Weighted cluster bounds for the mass-imbalanced Hubbard model on the two-leg ladder at n = 1/4

Spin-½ electrons move on an infinite one-dimensional lattice with sites A and B in each cell. Each cell's bonds, with the far end's cell offset in brackets, are of two types:
  α (legs): A–A(1), B–B(1)
  β (rungs): A–B
Each site has three bonds.

  H = Σ_bonds [−t↑ T↑_ij − t↓ T↓_ij] + Σ_sites U d_i,

with T↑_ij = c†_i↑ c_j↑ + h.c., T↓_ij = c†_i↓ c_j↓ + h.c., n_i = n_i↑ + n_i↓ and d_i = n_i↑ n_i↓. Here t↑ = 1, t↓ = 0.8 and U = 2. There are n = 1/4 electrons per site, or 1/2 per cell, with any magnetization, and e is the ground-state energy per site. How well do clusters of 2 to 8 sites bound e from below?

Bounds are rounded outwards (lower ones down, upper ones up), and levels are rounded down unless marked “about”; a tiny safety margin can shift even round values. Unless stated otherwise, gaps and percentages come from the printed numbers.

Single bonds. Sharing each site's terms equally among its bonds writes H − μ Σ n_i, with μ = −3, as a sum of two-site operators h.
  α, 2 per cell: h = −T↑_12 − 0.8 T↓_12 + (2/3)(d_1 + d_2) + (n_1 + n_2). With N = 0 to 4 electrons the lowest levels are 0, 0, 7/3 − (1/15)√754 ≥ 0.5027, 8/3 and 16/3.
  β, 1 per cell: the same h as α.
A cell has ⟨Σ n_i⟩ = 0.5, so e ≥ [2 × (0) + 0 − 3 × 0.5]/2 = −0.7500.

Upper bounds come from trial states. Uncorrelated sites, filled at random so as to minimize just the on-site terms, have energy 0. A Hartree–Fock state (local spins up to 0.04, a net spin of 0.04 per site) gives e ≤ −0.6085. Matrix-product states of bond dimension 16, 40 and 100 give e ≤ −0.6045, −0.6067 and −0.6071. A gap is the distance from a lower bound to −0.6085, relative to the energy 0.6085 gained over the uncorrelated sites.

Anderson's clusters. Averaging a ground state over the lattice's symmetries keeps its energy and gives equivalent terms equal means. All sites are equivalent. So if a cluster operator h has the same total coefficient, for each type of term, as one cell of H − μ Σ n_i, then 2e − 0.5μ = ⟨h⟩, which is at least the lowest level λ of h over all sectors of particle number and Sᶻ. Each bound has its own best μ, and a cluster's means refer to a mixture of the lowest states of h with the right density. The table gives the lower bound on e when each total is shared equally, and when the shares are optimized. Sites are named by position, so B1 is site B of cell 1.
row | sites | shape | bonds | largest sector | equal weights | optimized | gap | seconds
(a) | A0 B0 A1 | path | 1α 1β | 9 | −0.8386 | −0.7501 | 23% | <0.1
(b) | A0 B0 A1 B1 | 4-ring | 2α 2β | 36 | −0.7501 | −0.7501 | 23% | <0.1
(c) | A0 A1 B1 A2 | star | 2α 1β | 36 | −0.8661 | −0.7501 | 23% | 0.1
(d) | A0 B0 A1 B1 A2 | 4-ring, one dangling site | 3α 2β | 100 | −0.7454 | −0.7049 | 16% | 0.3
(e) | A0 B0 A1 B1 A2 B2 | two 4-rings | 4α 3β | 400 | −0.7044 | −0.6790 | 12% | 0.7
(f) | A0 B0 A1 B1 A2 B2 A3 | two 4-rings, one dangling site | 5α 3β | 1225 | −0.7114 | −0.6631 | 9.0% | 4
(g) | A0 B0 A1 B1 A2 B2 A3 B3 | three 4-rings | 6α 4β | 4900 | −0.6825 | −0.6519 | 7.1% | 11
With equal weights (c) and (f) each lose to some smaller cluster. Optimized, (e) with 6 sites beats every equal-weight row.

Number the sites as listed, from 1. Row (d) has bonds α 13 24 35, β 12 34. Its optimized weights, at μ = −2.09, round to
  h = −0.75 T↓_13 − 0.34 T↓_24 − 0.51 T↓_35 − 0.24 T↓_12 − 0.56 T↓_34 − 0.76 T↑_13 − 0.49 T↑_24 − 0.75 T↑_35 − 0.41 T↑_12 − 0.59 T↑_34 + 0.86 d_1 + 0.5 d_2 + 1.39 d_3 + 0.82 d_4 + 0.43 d_5 + 0.81 n_1 + 0.53 n_2 + 1.69 n_3 + 0.73 n_4 + 0.42 n_5.
With 0, 1, 2, … electrons the lowest levels are about 0.00, −0.364, −0.366, −0.07, 0.54, 1.45, 2.62, 4.05, 5.67, 8.62, 12.36. The proved minimum gives e ≥ [−0.3663 − 2.09 × 0.5]/2 ≥ −0.7057. A separate certificate, not shown, has less rounded coefficients, and its own minimum over all particle numbers gives −0.7049.

Row (e) has bonds α 13 24 35 46, β 12 34 56. In its certificate, at μ = −2.15, h is the sum over rows of the coefficient times the average of the operators.
operators | equal share | mean at equal shares (uncertified) | optimized coefficient, rounded
T↑_ij on β bonds, total −1:
  T↑_12, T↑_56 | 2/3 | 0.25 | −0.43
  T↑_34 | 1/3 | 0.48 | −0.57
T↓_ij on β bonds, total −0.8:
  T↓_12, T↓_56 | 2/3 | 0.13 | −0.2
  T↓_34 | 1/3 | 0.23 | −0.6
d_i, total 4:
  d_1, d_2, d_5, d_6 | 2/3 | 0.005 | 1.71
  d_3, d_4 | 1/3 | 0.02 | 2.29
n_i, total 4.3:
  n_1, n_2, n_5, n_6 | 2/3 | 0.19 | 1.8
  n_3, n_4 | 1/3 | 0.36 | 2.5
The terms that leave no choice add −2(T↑_13 + T↑_24 + T↑_35 + T↑_46)/4 − 1.6(T↓_13 + T↓_24 + T↓_35 + T↓_46)/4.
The levels are about 0.00, −0.284, −0.282, 0.01, 0.42, 1.00, 1.61, 2.46, 3.50, 4.91, 6.62, 9.40, 12.60. The proved minimum gives e ≥ [−0.2838 − 2.15 × 0.5]/2 = −0.6794. A separate certificate with less rounded coefficients gives −0.6790. Equal weights let ⟨T↑_34⟩ exceed ⟨T↑_12⟩ by 0.23, and the optimum brings both to about 0.33.

Reweighting (e) gains 0.0254, or 26% of its gap at equal weights. By the unrounded bounds of separate runs, reweighting only n_i gives 97% of that gain, only T↑_ij gives 67%, only d_i gives 26% and only T↓_ij gives 20%. Reweighting all but n_i gives 96%, all but T↑_ij gives 99%, all but d_i gives 98% and all but T↓_ij gives 99%.

The gap 0.0705 of (e) splits among the terms of H by the difference of their uncertified means:
term | coefficient per site | mean in the bound | in the best trial state | part of the gap
T↑_ij on α bonds | −1 | 0.332 | 0.274 | 0.058
T↓_ij on α bonds | −0.8 | 0.165 | 0.162 | 0.002
T↑_ij on β bonds | −0.5 | 0.331 | 0.330 | 0.001
T↓_ij on β bonds | −0.4 | 0.164 | 0.170 | −0.002
d_i | 2 | 0.008 | 0.014 | 0.012

Result: −0.6519 ≤ e ≤ −0.6085, a gap of 7.1%. The lower bound comes from row (g), by a separate certificate that is not shown.